Three-spin clusters in a Heisenberg magnet on a strip of five triangles

Site i has spin sᵢ and spin vector Sᵢ (ħ = 1). Enclose the lowest eigenvalue E₀ of
  (a) H = 2S₁·S₂ + 3S₁·S₃ + S₂·S₃ + S₂·S₄ + 2S₃·S₄ + S₃·S₅ + 2S₄·S₅ + S₄·S₆ + S₅·S₆ + 3S₅·S₇ + 2S₆·S₇, with all spins 1/2
  (b) H = 3S₁·S₂ + 6S₁·S₃ + 6S₂·S₃ + 6S₂·S₄ + S₃·S₄ + 3S₃·S₅ + S₄·S₅ + S₄·S₆ + 3S₅·S₆ + 3S₅·S₇ + 6S₆·S₇, with all spins 1/2
  (c) H = 2S₁·S₂ + 2S₁·S₃ + 3S₂·S₃ + 3S₂·S₄ + 2S₃·S₄ + 3S₃·S₅ + 2S₄·S₅ + 3S₄·S₆ + 3S₅·S₆ + 2S₅·S₇ + 2S₆·S₇, with all spins 1/2

Bounds are rounded outwards (lower ones down, upper ones up). Percentages come from the rounded numbers as printed.

(a) Giving each term its own lowest eigenvalue, E₀ ≥ −57/4. On the doublets of three spins ½, the swaps 2Sᵢ·Sⱼ + ½ act as reflections in mirrors 60° apart. So a cluster with couplings u, v, w has the levels −(u + v + w)/4 ± R/2, with R² = u² + v² + w² − uv − uw − vw, and a quartet at (u + v + w)/4. Split H into these parts:
  2S₁·S₂ + 2S₁·S₃ + S₂·S₃ has R² = 4 + 4 + 1 − 4 − 2 − 2 = 1, minimum −7/4
  S₁·S₃ + S₃·S₄ has R² = 1 + 1 − 1 = 1, minimum −1
  S₂·S₄ + S₄·S₆ has R² = 1, minimum −1
  S₃·S₄ + S₃·S₅ + S₄·S₅ has R² = 1 + 1 + 1 − 1 − 1 − 1 = 0, minimum −3/4
  S₄·S₅ + S₅·S₇ has R² = 1, minimum −1
  S₅·S₆ + 2S₅·S₇ + 2S₆·S₇ has R² = 1 + 4 + 4 − 2 − 2 − 4 = 1, minimum −7/4
The shared terms add up: 2 + 1 = 3 for S₁·S₃; 1 + 1 = 2 for S₃·S₄, S₄·S₅; 1 + 2 = 3 for S₅·S₇. So E₀ ≥ −29/4 = −7.25.

For an upper bound, take 3a + 2b − 3c − 2d, where a = (1,2)(3,4)(5,7), b = (1,3)(2,4)(5,7), c = (1,3)(4,5)(6,7), d = (1,3)(4,6)(5,7) are products of singlets (↑↓ − ↓↑)/√2, with the free spin up. Between two of them, Sᵢ·Sⱼ is −3/4 or 3/4 times the overlap if their bonds link i to j in an odd or even number of steps, and otherwise 0. So
  ⟨a|H|a⟩ = (3/4)(−2 − 2 − 3) = −21/4
  ⟨a|b⟩ = 1/2, ⟨a|H|b⟩ = (3/8)(−2 − 3 + 1 − 1 − 2 − 3) = −15/4
  ⟨a|c⟩ = −1/8, ⟨a|H|c⟩ = (−3/32)(−2 − 3 + 1 − 1 − 2 + 1 − 2 − 1 + 1 − 3 − 2) = 39/32
  ⟨a|d⟩ = −1/4, ⟨a|H|d⟩ = (−3/16)(−2 − 3 + 1 − 1 − 2 − 1 − 3) = 33/16
  ⟨b|H|b⟩ = (3/4)(−3 − 1 − 3) = −21/4
  ⟨b|c⟩ = −1/4, ⟨b|H|c⟩ = (−3/16)(−3 − 1 − 2 − 1 + 1 − 3 − 2) = 33/16
  ⟨b|d⟩ = −1/2, ⟨b|H|d⟩ = (−3/8)(−3 − 1 − 1 − 3) = 3
  ⟨c|H|c⟩ = (3/4)(−3 − 2 − 2) = −21/4
  ⟨c|d⟩ = 1/2, ⟨c|H|d⟩ = (3/8)(−3 − 2 − 1 + 1 − 3 − 2) = −15/4
  ⟨d|H|d⟩ = (3/4)(−3 − 1 − 3) = −21/4
and ⟨H⟩ = [9·(−21/4) + 12·(−15/4) − 18·(39/32) − 12·(33/16) + 4·(−21/4) − 12·(33/16) − 8·3 + 9·(−21/4) + 12·(−15/4) + 4·(−21/4)]/[9 + 12·(1/2) − 18·(−1/8) − 12·(−1/4) + 4 − 12·(−1/4) − 8·(−1/2) + 9 + 12·(1/2) + 4] = −1717/268 ≤ −6.4067.

Hence −7.25 ≤ E₀ ≤ −6.4067, a gap of 13% of the trial energy's depth below the spectrum's mean (at 0). Numerically (uncertified) E₀ ≈ −6.5309, so the lower bound has 85% of the slack.

(b) Term by term, E₀ ≥ −117/4. Split H into these parts:
  3S₁·S₂ + 3S₁·S₃ + 3S₂·S₃ has R² = 9 + 9 + 9 − 9 − 9 − 9 = 0, minimum −9/4
  3S₁·S₃ + 3S₃·S₅ has R² = 9 + 9 − 9 = 9, minimum −3
  3S₂·S₃ + 4S₂·S₄ + S₃·S₄ has R² = 9 + 16 + 1 − 12 − 3 − 4 = 7, minimum −2 − √7/2
  2S₂·S₄ + S₄·S₅ has R² = 4 + 1 − 2 = 3, minimum −3/4 − √3/2
  S₄·S₆ + 3S₆·S₇ has R² = 1 + 9 − 3 = 7, minimum −1 − √7/2
  3S₅·S₆ + 3S₅·S₇ + 3S₆·S₇ has R² = 0, minimum −9/4
Here 3 + 3 = 6 for S₁·S₃, S₂·S₃, S₆·S₇; 4 + 2 = 6 for S₂·S₄. So E₀ ≥ −45/4 − √3/2 − √7 ≥ −14.7618.

For an upper bound, take 3a − b − c, where a = (1,3)(2,4)(6,7), b = (2,4)(3,5)(6,7), c = (2,3)(4,5)(6,7). So
  ⟨a|H|a⟩ = (3/4)(−6 − 6 − 6) = −27/2
  ⟨a|b⟩ = −1/2, ⟨a|H|b⟩ = (−3/8)(−6 − 6 − 3 − 6) = 63/8
  ⟨a|c⟩ = −1/4, ⟨a|H|c⟩ = (−3/16)(3 − 6 − 6 − 6 + 1 − 3 − 1 − 6) = 9/2
  ⟨b|H|b⟩ = (3/4)(−6 − 3 − 6) = −45/4
  ⟨b|c⟩ = 1/2, ⟨b|H|c⟩ = (3/8)(−6 − 6 + 1 − 3 − 1 − 6) = −63/8
  ⟨c|H|c⟩ = (3/4)(−6 − 1 − 6) = −39/4
and ⟨H⟩ = [9·(−27/2) − 6·(63/8) − 6·(9/2) − 45/4 + 2·(−63/8) − 39/4]/[9 − 6·(−1/2) − 6·(−1/4) + 1 + 2·(1/2) + 1] = −155/11 ≤ −14.0909.

Hence −14.7618 ≤ E₀ ≤ −14.0909, a gap of 4.8% of the trial energy's depth below the spectrum's mean (at 0). Numerically E₀ ≈ −14.1281, so the lower bound has 94% of the slack.

(c) Term by term, E₀ ≥ −81/4. Split H into these parts:
  2S₁·S₂ + 2S₁·S₃ + 2S₂·S₃ has R² = 4 + 4 + 4 − 4 − 4 − 4 = 0, minimum −3/2
  (3/5)S₂·S₃ + (3/5)S₂·S₄ + (3/5)S₃·S₄ has R² = 9/25 + 9/25 + 9/25 − 9/25 − 9/25 − 9/25 = 0, minimum −9/20
  (2/5)S₂·S₃ + (4/5)S₃·S₅ has R² = 4/25 + 16/25 − 8/25 = 12/25, minimum −3/10 − √3/5
  (12/5)S₂·S₄ + (12/5)S₄·S₆ has R² = 144/25 + 144/25 − 144/25 = 144/25, minimum −12/5
  (7/5)S₃·S₄ + (7/5)S₃·S₅ + (7/5)S₄·S₅ has R² = 49/25 + 49/25 + 49/25 − 49/25 − 49/25 − 49/25 = 0, minimum −21/20
  (4/5)S₃·S₅ + (2/5)S₅·S₆ has R² = 16/25 + 4/25 − 8/25 = 12/25, minimum −3/10 − √3/5
  (3/5)S₄·S₅ + (3/5)S₄·S₆ + (3/5)S₅·S₆ has R² = 0, minimum −9/20
  2S₅·S₆ + 2S₅·S₇ + 2S₆·S₇ has R² = 0, minimum −3/2
Here 2 + 3/5 + 2/5 = 3 for S₂·S₃; 3/5 + 12/5 = 3 for S₂·S₄; 3/5 + 7/5 = 2 for S₃·S₄; 4/5 + 7/5 + 4/5 = 3 for S₃·S₅; 12/5 + 3/5 = 3 for S₄·S₆; 7/5 + 3/5 = 2 for S₄·S₅; 2/5 + 3/5 + 2 = 3 for S₅·S₆. So E₀ ≥ −159/20 − 2√3/5 ≥ −8.6429.

For an upper bound, take a + b + c + d, where a = (1,2)(3,5)(4,6), b = (1,3)(2,4)(5,6), c = (2,4)(3,5)(6,7), d = (2,3)(4,6)(5,7). So
  ⟨a|H|a⟩ = (3/4)(−2 − 3 − 3) = −6
  ⟨a|b⟩ = 1/4, ⟨a|H|b⟩ = (3/16)(−2 − 2 + 3 − 3 − 2 − 3 + 2 − 3 − 3) = −39/16
  ⟨a|c⟩ = 1/4, ⟨a|H|c⟩ = (3/16)(−2 − 3 − 3 − 3 − 2) = −39/16
  ⟨a|d⟩ = 1/4, ⟨a|H|d⟩ = (3/16)(−2 + 2 − 3 − 3 − 3 − 2) = −33/16
  ⟨b|H|b⟩ = (3/4)(−2 − 3 − 3) = −6
  ⟨b|c⟩ = 1/4, ⟨b|H|c⟩ = (3/16)(−2 − 3 − 3 − 3 + 2 − 2) = −33/16
  ⟨b|d⟩ = −1/8, ⟨b|H|d⟩ = (−3/32)(2 − 2 − 3 − 3 + 2 + 3 + 2 − 3 − 3 − 2 + 2) = 15/32
  ⟨c|H|c⟩ = (3/4)(−3 − 3 − 2) = −6
  ⟨c|d⟩ = 1/4, ⟨c|H|d⟩ = (3/16)(−3 − 3 + 2 − 3 − 2 − 3 + 3 − 2 − 2) = −39/16
  ⟨d|H|d⟩ = (3/4)(−3 − 3 − 2) = −6
and ⟨H⟩ = [−6 + 2·(−39/16) + 2·(−39/16) + 2·(−33/16) − 6 + 2·(−33/16) + 2·(15/32) − 6 + 2·(−39/16) − 6]/[1 + 2·(1/4) + 2·(1/4) + 2·(1/4) + 1 + 2·(1/4) + 2·(−1/8) + 1 + 2·(1/4) + 1] = −7.35.

Hence −8.6429 ≤ E₀ ≤ −7.35, a gap of 18% of the trial energy's depth below the spectrum's mean (at 0). Numerically E₀ ≈ −7.4771, so the lower bound has 90% of the slack.